One electron on the bare nuclei of C₂H₅FOS (SMILES OCC(F)S)

The 10 nuclei of C₂H₅FOS are fixed by this idealized Z-matrix, in bohr and degrees:
O1
C2 O1 2.7
C3 C2 2.9 O1 113
F4 C3 2.55 C2 109 O1 65
S5 C3 3.45 C2 112 O1 −55
H6 O1 1.85 C2 107 C3 40
H7 C2 2.05 O1 108 H6 −80
H8 C2 2.05 O1 107 H6 160
H9 C3 2.05 C2 111 O1 180
H10 S5 2.55 C3 95 C2 165
One nonrelativistic electron in ℝ³ has H = −½Δ − Σ Zᵢ/rᵢ in atomic units. We enclose the deepest levels of this ion, C₂H₅FOS⁴⁹⁺.

Bounds are rounded outwards (lower ones down, upper ones up). Percentages come from the printed numbers.

Near a nucleus Z, the other 9 attract by Φ + U₁ + U₂ + …, where the multipole Uₗ has the angular mean square (Mₗrˡ)²/(2l+1), so M₁ is the field. Its 1s level should be near e = −Z²/2 − Φ. Distances are shown rounded, but all sums use them unrounded.
F4: Φ = 8/5.46 + 6/4.44 + 6/2.55 + 16/4.90 + 1/5.60 + 1/6.17 + 1/4.84 + 1/3.66 + 1/4.86 ≈ 9.463, so e ≈ −49.963. The fields, 0.92 from C3, 0.67 from S5, 0.30 from C2, 0.27 from O1 and 5 more, combine to M₁ = 2.01; M₂ = 0.458 and M₃ = 0.137.
S5: Φ = 8/5.90 + 6/5.27 + 6/3.45 + 9/4.90 + 1/4.77 + 1/5.67 + 1/7.07 + 1/4.61 + 1/2.55 ≈ 7.208, so e ≈ −135.208. The fields, 0.50 from C3, 0.38 from F4, 0.23 from O1, 0.22 from C2 and 5 more, combine to M₁ = 1.28; M₂ = 0.224 and M₃ = 0.057.

Cutting space into disjoint balls and their exterior, with Neumann conditions, lowers every level. For a nucleus alone in a ball of radius d, the slopes of hydrogen's regular s and p solutions at Zd give floors, in units of Z²: S (d = 0.9) has its first two levels above −0.501×256 and −0.127×256; F (d = 1.1) has its first two levels above −0.501×81 and −0.142×81; O (d = 0.7) has no level under −0.503×64; C (d = 0.7) has no level under −0.522×36; H (d = 0.5) has no level under −3.056. In O1's ball the others attract by at most Σ Z/(distance − 0.7) ≈ 6/2 + 6/3.97 + 9/4.76 + 16/5.20 + 1/1.15 + 1/3.16 + 1/3.14 + 1/5.73 + 1/7.10, which rounds up to 11.3. The exterior's potential is harmonic, so it is lowest on some ball's surface. For each ball, here are that attraction, the floors under its first two levels, and the floor under the potential on its surface.
ball | others | first | second | surface
O1 | 11.3 | −43.5 | – | −22.8
C2 | 14.9 | −33.7 | – | −23.5
C3 | 17.3 | −36.1 | – | −25.9
F4 | 13.4 | −54.0 | −25.0 | −21.6
S5 | 9.1 | −137.4 | −41.7 | −26.9
H6 (the worst H) | 15.6 | −18.7 | – | −17.6
So at most 2 levels lie under ρ = −43.5, set by O1's first level, and the ground energy is at least −137.4, against −1250 for the united atom. The balls tried give no ρ a full hartree above the 1s levels of C and O, so those aren't enclosed.

With that count, Temple's lower bound lies about σ²/(−43.5 − e) under the energy of a trial function with variance σ². A plain 1s has σ² ≈ M₁²/Z² + 9M₂²/2Z⁴ + 45M₃²/Z⁶. The factor 1 + Σ Uₗ(1/(lZ²) + r/((l+1)Z)), over l ≤ L, cancels those multipoles and gains about 9M₁²/4Z⁴ + 15M₂²/2Z⁶ + 525M₃²/8Z⁸.
F4: σ² ≈ 2.01²/81 + 0.458²/1458 + 0.137²/11810 ≈ 0.050, and with every remainder bounded it is at most 0.050, costing 0.050/6.46 = 0.0077. Polarizing gains 0.0014 + 3.0×10⁻⁶ + 2.9×10⁻⁸, and leaves σ² ≤ 0.00022, 1.7×10⁻⁵, 1.5×10⁻⁵ for L = 1, 2, 3.
S5: σ² ≈ 1.28²/256 + 0.224²/14564 + 0.057²/372827 ≈ 0.0064, and with every remainder bounded it is at most 0.0064, costing 0.0064/91.7 = 7.0×10⁻⁵. Polarizing gains 5.6×10⁻⁵ + 2.2×10⁻⁸ + 5.0×10⁻¹¹, and leaves σ² ≤ 3.9×10⁻⁶, 3.3×10⁻⁸, 2.3×10⁻⁸ for L = 1, 2, 3.

Lehmann's method treats the 2 functions together: if (H−λ)(H−ρ) is negative on the span of m of them, m levels lie between λ and ρ. Terms between sites are bounded by Cauchy–Schwarz. This and Ritz's upper bounds take 0.2 s of interval arithmetic. The table has each level's enclosure without polarization, its widths before rounding as L grows, and the best enclosure.
level | near | L=0 | widths at L=1, 2, 3 | best | width/Φ
1 | S5 | [−135.207585, −135.207515] | 4×10⁻⁸, 3×10⁻¹⁰, 2×10⁻¹⁰ | [−135.207571243, −135.207571241] | 3×10⁻⁸%
2 | F4 | [−49.9709, −49.9631] | 3×10⁻⁵, 2×10⁻⁶, 2×10⁻⁶ | [−49.964491, −49.964488] | 3×10⁻⁵%

To more digits F4's e is in [−49.9631014, −49.9631013], so level 2 lies between 0.00138 and 0.00139 below it. The balls' −137.4 was 1.6% too low.